A two-dimensional exciton in a cavity of radius 3: a lower bound from the local energy, built term by term

Particles 1 and 2 move in the xy plane with masses 1 and 2 and charges −1 and 1, around a fixed centre. The distances of 1 and 2 from the centre are a and b, and from each other u. Throughout, ∇² stands for Σ∇ᵢ²/mᵢ and ∇f·∇g for Σ∇ᵢf·∇ᵢg/mᵢ, summed over the moving particles. A hard wall confines them to a ≤ 3 and b ≤ 3. E is the ground-state energy. In units with ħ = 1, in which the Coulomb energy of unit charges at unit distance is 1,
  H = −∇²/2 + V, with V = −1/u.
A large variational calculation gives E ≈ −1.1724 (computed). The task is to prove a lower bound without a basis set.

The configurations are |a − b| ≤ u ≤ a + b, with a ≤ 3 and b ≤ 3. The cosines of the triangle's angles at 1, 2 and the centre are c₁ = (a² + u² − b²)/(2au), c₂ = (b² + u² − a²)/(2bu) and c = (a² + b² − u²)/(2ab). The lowest state is unique and has no nodes, so it is a function of a, b and u. With Δ = ∇²,
  |∇a|² = 1, |∇b|² = 1/2, |∇u|² = 3/2, ∇a·∇b = 0, ∇a·∇u = c₁, ∇b·∇u = c₂/2, Δa = 1/a, Δb = 1/(2b), Δu = 3/(2u).

The local energy of φ = exp(−S) is
  W = Hφ/φ = V + ΔS/2 − |∇S|²/2.
For any state ψ of this form, integration by parts gives ⟨ψ|H − W|ψ⟩ = ∫|∇ψ − ψ∇φ/φ|²/2 ≥ 0, so E ≥ inf W (Barta's inequality). Here S must be finite inside the region. It may have cusps, but no kink across a surface, which would add a delta function to W. W is concave in the coefficients of S, so optimizing them is a convex problem with one constraint for each configuration, and only a few constraints are active. Adding a multiple of f to S changes W at the rate Δf/2 − ∇S·∇f. It can raise the best bound by at most its coefficient times the sum of these rates, weighted by the active constraints' Lagrange multipliers. Limits are for ε → 0⁺. Where W diverges, the constraint is that its leading coefficient is not negative, and the rates are those of that coefficient. The rates use the printed coefficients. Multipliers and optimized values are only computed. The multipliers add up to 1, apart from those where W diverges, and negligible ones are left out. “Proved” means that W ≥ the bound, with its denominators cleared, was verified rigorously for all configurations by Bernstein subdivision. Proved bounds are rounded down, and the gaps and their percentages come from the bounds and E as printed.

Start with S = αu + β ln(9 − a²) + γ ln(9 − b²), for which
  W = (3α − 4)/(4u) − 3α²/4 − 2β/(9 − a²) + 2αβac₁/(9 − a²) − 2(β² + β)a²/(9 − a²)² − γ/(9 − b²) + αγbc₂/(9 − b²) − (γ² + γ)b²/(9 − b²)².
With γ = 0, β = 0 and α = 1.334, E ≥ −1.335 is proved, which leaves a gap of 0.16 to the computed E.
At the optimum, the active constraints are:
  (1) a = 1, b = 1, u = 2 (in line on opposite sides of the centre): multiplier 0.69
  (2) a = 1, b = 1, u = 1 (60° apart as seen from the centre): multiplier 0.31
  (3) a = 1, b = 1, u = ε (particles 1 and 2 together): εW → 3α/4 − 1, multiplier 2
Constraint (1) lies on a = b, u = 2b, where
  W = (3α − 4)/(8b) − (2β + γ)/(9 − b²) − (2β + γ)b²/(9 − b²)² − (α − 2βb/(9 − b²))²/2 − (α − 2γb/(9 − b²))²/4.

Each new term comes from a scan of simple ones, with constants sized from the variational wave function. Every candidate in turn is added, with all the coefficients roughly optimized, and one is picked by how much of the gap it closes, with a penalty for a long Δf. The other candidates shown are sampled afterwards, favouring those that gain, but leaving out any that beat it or nearly tie. Pairs of the candidates shown are tried too, though some may be skipped. A pair is kept only if it looks clearly better than those tried that include the term picked and have no tiny coefficient. The search also tries dropping a term that it added earlier, or changing any constant in it. These tries are reported only when they are adopted.

Round 1. About 220 candidates are tried for a term δf, including these:
  f = u², Δf = 6.
  f = u²/(10 + a + b + u), Δf = 6/(10 + a + b + u) − u²/(a(10 + a + b + u)²) − u²/(2b(10 + a + b + u)²) − u(15 + 8c₁ + 4c₂)/(2(10 + a + b + u)²) + 2u²(3 + 2c₁ + c₂)/(10 + a + b + u)³. It makes εW → −δ/576 at a = 1 + ε, b = ε, u = 1, so δ ≤ 0.
  f = u³, Δf = 27u/2.
  f = ln(1 + b² + u²), Δf = 2(4 + a² + 2b²)/(1 + b² + u²)².
  f = a², Δf = 4.
The rates are left out, because not all their weighted sums are reliable.
With all the coefficients optimized again:
  f | best δ | bound
  u² | −0.032 | −1.283
  u²/(10 + a + b + u) | −0.61 | −1.305
  u³ | −0.015 | −1.310
  ln(1 + b² + u²) | no gain (meaning under about 1% of what is left to gain)
  a² | no gain
Keep u², so that S = αu + β ln(9 − a²) + γ ln(9 − b²) + δu².
With δ = −0.03, γ = −0.55, β = −0.33 and α = 1.335, E ≥ −1.285 is proved, which leaves a gap of 0.11.
At the optimum, the active constraints are:
  (1) a = 0.59, b = 0.34, u = 0.25 (in line on the same side of the centre): multiplier 0.63
  (2) a = 2.2, b = 1, u = 1.2 (in line on the same side of the centre): multiplier 0.19
  (3) a = 0.84, b = 2.49, u = 1.65 (in line on the same side of the centre): multiplier 0.18
Constraint (1) lies on a = b + ℓ, u = ℓ for some ℓ, where
  W = (3α − 4)/(4ℓ) + 3δ − 2β/((3 + b + ℓ)(3 − b − ℓ)) − 2β(b + ℓ)²/((3 + b + ℓ)²(3 − b − ℓ)²) − γ/(9 − b²) − γb²/(9 − b²)² − (α + 2δℓ − 2β(b + ℓ)/((3 + b + ℓ)(3 − b − ℓ)))²/2 − (α + 2δℓ + 2γb/(9 − b²))²/4.

Round 2. About 220 candidates are tried for a term ηf, including these:
  f = b⁴, Δf = 8b².
  f = ab, Δf = a/(2b) + b/a. It makes εW → η/4 at a = 1 + ε, b = ε, u = 1, so η ≥ 0.
  f = (a − b)/(1 + u), Δf = 1/(a(1 + u)) − 1/(2b(1 + u)) − 3(a − b)/(2u(1 + u)²) + (c₂ − 2c₁)/(1 + u)² + 3(a − b)/(1 + u)³. It makes εW → −η/8 at a = 1 + ε, b = ε, u = 1, and εW → η/4 at a = ε, b = 1 + ε, u = 1, so η = 0.
  f = (a − b)/(0.2 + u), Δf = 1/(a(0.2 + u)) − 1/(2b(0.2 + u)) − 3(a − b)/(2u(0.2 + u)²) + (c₂ − 2c₁)/(0.2 + u)² + 3(a − b)/(0.2 + u)³. It makes εW → −5η/24 at a = 1 + ε, b = ε, u = 1, and εW → 5η/12 at a = ε, b = 1 + ε, u = 1, so η = 0.
With all the coefficients optimized again:
  f | rates at (1), (2), (3) | weighted sum | best η | bound
  b⁴ | 0.56, 6.3, −44 | −6.4 | −0.0064 | −1.259
  ab | 0.63, 0.40, 3.5 | 1.1 | 0.033 | −1.265
Keep b⁴, so that S = αu + β ln(9 − a²) + γ ln(9 − b²) + δu² + ηb⁴.
With η = −0.006, δ = −0.036, γ = −0.9, β = −0.39 and α = 1.334, E ≥ −1.262 is proved, which leaves a gap of 0.090.
At the optimum, the active constraints are:
  (1) a = 0.55, b = 0.96, u = 0.41 (in line on the same side of the centre): multiplier 0.6
  (2) a = 2.3, b = 1.32, u = 0.98 (in line on the same side of the centre): multiplier 0.32
  (3) a = 0.89, b = 2.52, u = 1.63 (in line on the same side of the centre): multiplier 0.08
  (4) a = 1, b = 1, u = ε (particles 1 and 2 together): εW → 3α/4 − 1, multiplier 0.97
Constraint (1) lies on b = a + ℓ, u = ℓ for some ℓ, where
  W = (3α − 4)/(4ℓ) + 4η(a + ℓ)² + 3δ − γ/((3 + a + ℓ)(3 − a − ℓ)) − γ(a + ℓ)²/((3 + a + ℓ)²(3 − a − ℓ)²) − 2β/(9 − a²) − 2βa²/(9 − a²)² − (α + 2δℓ + 2βa/(9 − a²))²/2 − (α + 4η(a + ℓ)³ + 2δℓ − 2γ(a + ℓ)/((3 + a + ℓ)(3 − a − ℓ)))²/4.

Round 3. About 210 candidates are tried for a term ζf, including these:
  f = u³.
  f = (b − u)²/(3 + a), Δf = (b − u)/(b(3 + a)) − 3(b − u)/(u(3 + a)) + 2(2 − c₂)/(3 + a) − (b − u)²/(a(3 + a)²) + 4c₁(b − u)/(3 + a)² + 2(b − u)²/(3 + a)³. It makes εW → −ζ/8 at a = 1 + ε, b = ε, u = 1, so ζ ≤ 0.
  f = (a² − b²)/(2 + u), Δf = 2/(2 + u) − 3(a² − b²)/(2u(2 + u)²) − 4ac₁/(2 + u)² + 2bc₂/(2 + u)² + 3(a² − b²)/(2 + u)³.
  f = ab. It makes εW → ζ/4 at a = 1 + ε, b = ε, u = 1, so ζ ≥ 0.
  f = u²/(a + b), Δf = 6/(a + b) − u²/(a(a + b)²) − u²/(2b(a + b)²) − 2u(2c₁ + c₂)/(a + b)² + 3u²/(a + b)³. It makes εW → −ζ/4 at a = 1 + ε, b = ε, u = 1, so ζ ≤ 0.
  f = (a² − b²)²/(2 + u), Δf = 4(a² − b²)/(2 + u) + 8a²/(2 + u) + 4b²/(2 + u) − 3(a² − b²)²/(2u(2 + u)²) − 8ac₁(a² − b²)/(2 + u)² + 4bc₂(a² − b²)/(2 + u)² + 3(a² − b²)²/(2 + u)³.
With all the coefficients optimized again:
  f | rates at (1), (2), (3), (4) | weighted sum | best ζ | bound
  u³ | 1.8, 0.15, −8.2, 0 | 0.47 | no gain
  (b − u)²/(3 + a) | 0.0520, 0.875, 0.417, −0.375 | −0.019 | no gain
  (a² − b²)/(2 + u) | 1.9, −2.7, 1.9, 0 | 0.43 | 0.0081 | −1.256
  ab | 1.8, −0.44, 3.2, 0 | 1.2 | 0.025 | −1.243
  u²/(a + b) | 1.0, −0.37, −1.3, 0 | 0.38 | no gain
  (a² − b²)²/(2 + u) | −1.1, −14, −23, 0 | −7.0 | −0.0055 | −1.233
Keep (a² − b²)²/(2 + u), so that S = αu + β ln(9 − a²) + γ ln(9 − b²) + δu² + ηb⁴ + ζ(a² − b²)²/(2 + u).
With ζ = −0.006, η = −0.006, δ = −0.036, γ = −0.98, β = −0.47 and α = 1.336, E ≥ −1.235 is proved, which leaves a gap of 0.063.

So far, S = 1.336u − 0.47 ln(9 − a²) − 0.98 ln(9 − b²) − 0.036u² − 0.006b⁴ − 0.006(a² − b²)²/(2 + u)
gives E ≥ −1.235. The gap is 38% of the first one. Optimized, all the terms give −1.233, and leaving out one that was added earlier would give:
  without u²: −1.333
  without b⁴: −1.258

The search went further. Those steps are left out, as each gained little or was not proved, but they did lead to a better bound. The best one proved is E ≥ −1.211, which leaves a gap of 0.039, and comes from
  S = 1.334u − 0.678 ln(9 − a²) − 0.706 ln(9 − b²) − 0.063u² − 0.012(a² − b²)²/(2 + u) + 0.05b² − 0.02(a² − b²)/(2 + u) + 0.1 ln(5 + b² + u²) − 0.06 ln(2 + b²).